Shooting with a truncated series for a quadratic-plus-quartic potential in two dimensions

(a) A particle in two dimensions has H = −∇² + V with V = r⁴/5 + r²/4 (ħ²/2m = 1). E₀ is its lowest energy with angular momentum ℓ = 1. Enclose E₀ with a few terms of a Taylor series.
(b) As in (a), with V = r⁴/5 + r²/2.
(c) As in (a), with V = r⁴/5 + r².

Bounds are rounded outwards (lower ones down, upper ones up). Gaps and percentages come from the rounded numbers as printed.

(a) Writing ψ = re^(iθ)f(r) makes f a radial function in 4 dimensions, with ∇²f = f″ + 3f′/r and weight r³.

Solve (H − E)Pφ = 0 by a series P = Σcₙrⁿ with c₀ = 1, and cut it off, leaving (H − E)Pφ = Rφ. If P > 0 and R ≥ 0, Barta's inequality gives E₀ ≥ E. If R ≤ 0 up to a first zero of P, then Pφ cut off there is a trial state, and E₀ ≤ E.

With E = 17/5 and φ = e^(−3r²/4), n(n + 2)cₙ = (3n − 17/5)cₙ₋₂ − 2cₙ₋₄ + (1/5)cₙ₋₆. So c₂ = (13/5)/8 = 13/40 and c₄ = (559/200 − 2)/24 = 53/1600. Stopping there,
  P = 53r⁴/1600 + 13r²/40 + 1 > 0
  R = 53r⁸/8000 − r⁶/800 + 269r⁴/8000 = (53/8000)r⁴(r² − 5/53)² + 1779r⁴/53000 ≥ 0
so E₀ ≥ 17/5 = 3.4.

With E = 4 and φ = e^(−r²/2), n(n + 2)cₙ = (2n − 4)cₙ₋₂ − (3/4)cₙ₋₄ + (1/5)cₙ₋₆. So c₂ = 0/8 = 0 and c₄ = (−3/4)/24 = −1/32. Stopping there,
  P(3) = 1 − 81/32 < 0
  −R = r⁸/160 − 3r⁶/128 + r⁴/20 = (1/160)r⁴(r² − 15/8)² + 287r⁴/10240 ≥ 0 up to r = 3
so E₀ ≤ 4.

So 3.40 ≤ E₀ ≤ 4.00, a gap of 17% of the height above the bottom of the well. Numerically (uncertified) E₀ ≈ 3.618. On the same scale the lower bound misses it by 6.0%, and the upper by 11%.

(b) With E = 19/5 and φ = e^(−3r²/4), n(n + 2)cₙ = (3n − 19/5)cₙ₋₂ − (7/4)cₙ₋₄ + (1/5)cₙ₋₆. So c₂ = (11/5)/8 = 11/40 and c₄ = (451/200 − 7/4)/24 = 101/4800. Stopping there,
  P = 101r⁴/4800 + 11r²/40 + 1 > 0
  R = 101r⁸/24000 + 349r⁶/19200 + 421r⁴/24000 ≥ 0
so E₀ ≥ 19/5 = 3.8.

With E = 14/3 and φ = e^(−3r²/4), n(n + 2)cₙ = (3n − 14/3)cₙ₋₂ − (7/4)cₙ₋₄ + (1/5)cₙ₋₆. So c₂ = (4/3)/8 = 1/6 and c₄ = (11/9 − 7/4)/24 = −19/864. Stopping there,
  P(4) = 1 + 8/3 − 152/27 < 0
  −R = 19r⁸/4320 − 1241r⁶/17280 + 1247r⁴/3240 = (19/4320)r⁴(r² − 8)² + r⁴(67/648 − 5r²/3456) ≥ 0 up to r = 4
so E₀ ≤ 14/3 < 4.67.

So 3.80 ≤ E₀ ≤ 4.67, a gap of 21% of the height above the bottom of the well. Numerically (uncertified) E₀ ≈ 4.048. On the same scale the lower bound misses it by 6.1%, and the upper by 15%.

(c) With E = 24/5 and φ = e^(−r²/2), n(n + 2)cₙ = (2n − 24/5)cₙ₋₂ + (1/5)cₙ₋₆. So c₂ = (−4/5)/8 = −1/10, c₄ = (−8/25)/24 = −1/75 and c₆ = (−12/125 + 1/5)/48 = 13/6000. Stopping there,
  P = 13r⁶/6000 − r⁴/75 − r²/10 + 1 = (r² − 15/2)²(13r²/6000 + 4/225) + r⁴/720 + 43r²/960 > 0
  R = 13r¹⁰/30000 − r⁸/375 + 8r⁶/1875 = (1/2400)r⁶(r² − 16/5)² + r¹⁰/60000 ≥ 0
so E₀ ≥ 24/5 = 4.8.

With E = 5 and φ = e^(−3r²/4), n(n + 2)cₙ = (3n − 5)cₙ₋₂ − (5/4)cₙ₋₄ + (1/5)cₙ₋₆. So c₂ = 1/8 and c₄ = (7/8 − 5/4)/24 = −1/64. Stopping there,
  P(5) = 1 + 25/8 − 625/64 < 0
  −R = r⁸/320 − 57r⁶/1280 + 51r⁴/320 = (1/320)r⁴(r² − 57/8)² + 3r⁴/4096 ≥ 0 up to r = 5
so E₀ ≤ 5.

So 4.800 ≤ E₀ ≤ 5.000, a gap of 4.1% of the height above the bottom of the well. Numerically (uncertified) E₀ ≈ 4.8287. On the same scale the lower bound misses it by 0.59%, and the upper by 3.5%.